Stretching zero-point energy of bromofluorophosphine

Consider the 3 bonds of bromofluorophosphine (SMILES FPBr), leaving out all other motion: 1 is P–Br (2.250 Å, a = 1.43 Å⁻¹); 2 is P–F (1.603 Å, a = 1.97 Å⁻¹); 3 is P–H (1.424 Å, a = 1.66 Å⁻¹). With Δrᵢ a bond's extension and aᵢ its Morse parameter, let xᵢ = aᵢΔrᵢ ∈ ℝ, pᵢ = −i∂/∂xᵢ and yᵢ = 1 − exp(−xᵢ). Wilson's kinetic matrix and B3LYP/def2-TZVPP force constants, rounded and without couplings under 0.4%, give symmetric matrices g and f. In cm⁻¹, H = p·gp + y·fy, with

p·gp = 1.55p₁² + 5.56p₂² + 47.6p₃² − 0.62p₁p₂ − 0.16p₁p₃ − 0.37p₂p₃,
y·fy = 24600y₁² + 30500y₂² + 28700y₃² + 4500y₁y₂ + 1400y₂y₃.

Bound its lowest eigenvalue E. All claims are about this model, not about experiment.

Bounds, including any figure marked "at least", are rounded outwards (lower ones down, upper ones up); within lower bounds, ε and d·η/2 are rounded up, and the bonds' energies down, while the full N is shrunk slightly. The percentages below come from the printed numbers.

Uncoupled, each bond would be a Morse oscillator with energy √(gᵢᵢfᵢᵢ) − gᵢᵢ/4, in all 194.882 + 410.411 + 1156.911 = 1762.204. Since |2gᵢⱼpᵢpⱼ| ≤ ε(gᵢᵢpᵢ² + gⱼⱼpⱼ²) for ε = |gᵢⱼ|/√(gᵢᵢgⱼⱼ), and likewise for f, paying for the cross terms leaves the shares (0.884, 0.882, 0.978) of the gᵢᵢ and (0.917, 0.893, 0.976) of the fᵢᵢ. So E ≥ 175.46 + 364.24 + 1130.28 = 1669.98, and with one quantum in bond 1 the next level is at least 2018.86.

Completing a square with any vector field F(x) gives p·gp ≥ div F − F·g⁻¹F. Take F = N(y − η) for a matrix N with diagonal d, so that div F = Σdᵢ(1 − yᵢ), and put η = f⁻¹d/2. What remains is a quadratic form, and

E ≥ tr N − d·η/2 whenever f − Nᵀg⁻¹N ⪰ 0.

For N = diag(192.2, 404.6, 1165.3) that matrix has the pivots 496, 36.7, 6.22, and E ≥ 1762.1 − 13.27. The choice N = √(gf) makes the matrix vanish. Its trace is half the sum of the harmonic frequencies 388.1, 821.1, 2337.5, which before their rounding is at least 1773.3455. It has d = (193.67, 410.91, 1168.76) and η = (0.00339, 0.00602, 0.0202), whose unrounded values give d·η/2 ≤ 13.3784. A rounded version that passes the test exactly is N = [193.67, −9.91, −1.85; 8.08, 410.91, −0.89; −1.85, 17.4, 1168.75], which gives 1759.951.

From above, take the product of exp(−bᵢ(1 − mᵢ)xᵢ + bᵢyᵢ), with b = (126, 74.06, 24.55) and means ⟨y⟩ = m = (0.00342, 0.00603, 0.0202). Its energy is 874.45 (kinetic) + 874.67 (variances) + 13.37 (m·fm). Ritz's method multiplies it by polynomials in y. Each distance below is to the best opposite bound, 1759.971700 or 1759.971731, relative to the anharmonic correction 13.3784.

method | bound | distance | time
N diagonal | ≥ 1748.83 | 83% | 30 ms
N full (9 entries) | ≥ 1759.9671 | 0.035% | 5 ms
degree 0 (1 function) | ≤ 1762.5 | 19% | 20 ms
degree 2 (10 functions) | ≤ 1759.995 | 0.17% | 20 ms
degree 4 (35 functions) | ≤ 1759.97198 | 0.0021% | 20 ms
degree 6 (84 functions) | ≤ 1759.971731 | 0.00023% | 20 ms

Temple's inequality, with the variance 0.007653 at degree 6 and the next level's bound 2018.86, gives E ≥ 1759.971700. That beats the full N. So 1759.971700 ≤ E ≤ 1759.971731 for bromofluorophosphine, and the uncoupled value is too high by at least 2.2.

Forcing some entries of N to zero, and maximizing its trace again, shows what the 3 kinds of pair with the largest |NᵢⱼNⱼᵢ| are worth; the loss is the fall in the lower bound. Couplings are relative to the geometric mean of the diagonal, and the correlation of the y's is the Ritz state's.

pairs | bonds | in g | in f | correlation | loss
(1,2) | P–Br, P–F | −0.106 | 0.082 | −0.088 | 7.0
(2,3) | P–F, P–H | −0.011 | 0.024 | −0.015 | 6.8
(1,3) | P–Br, P–H | −0.009 | 0 | −0.002 | 3.6

For other masses, recalculate the full N, and the Ritz value at degree 6 with b and m adapted to the new g. A deuteron on bond 3 makes g₃₃ = 24.57 and 1436.5656 ≤ E ≤ 1436.5703.

Gaps and ratios use the printed bounds unless stated. Intermediate decimals and uncertified values are each rounded from full precision. The final lower bound is from Temple's inequality. The rounded N that is printed proves less.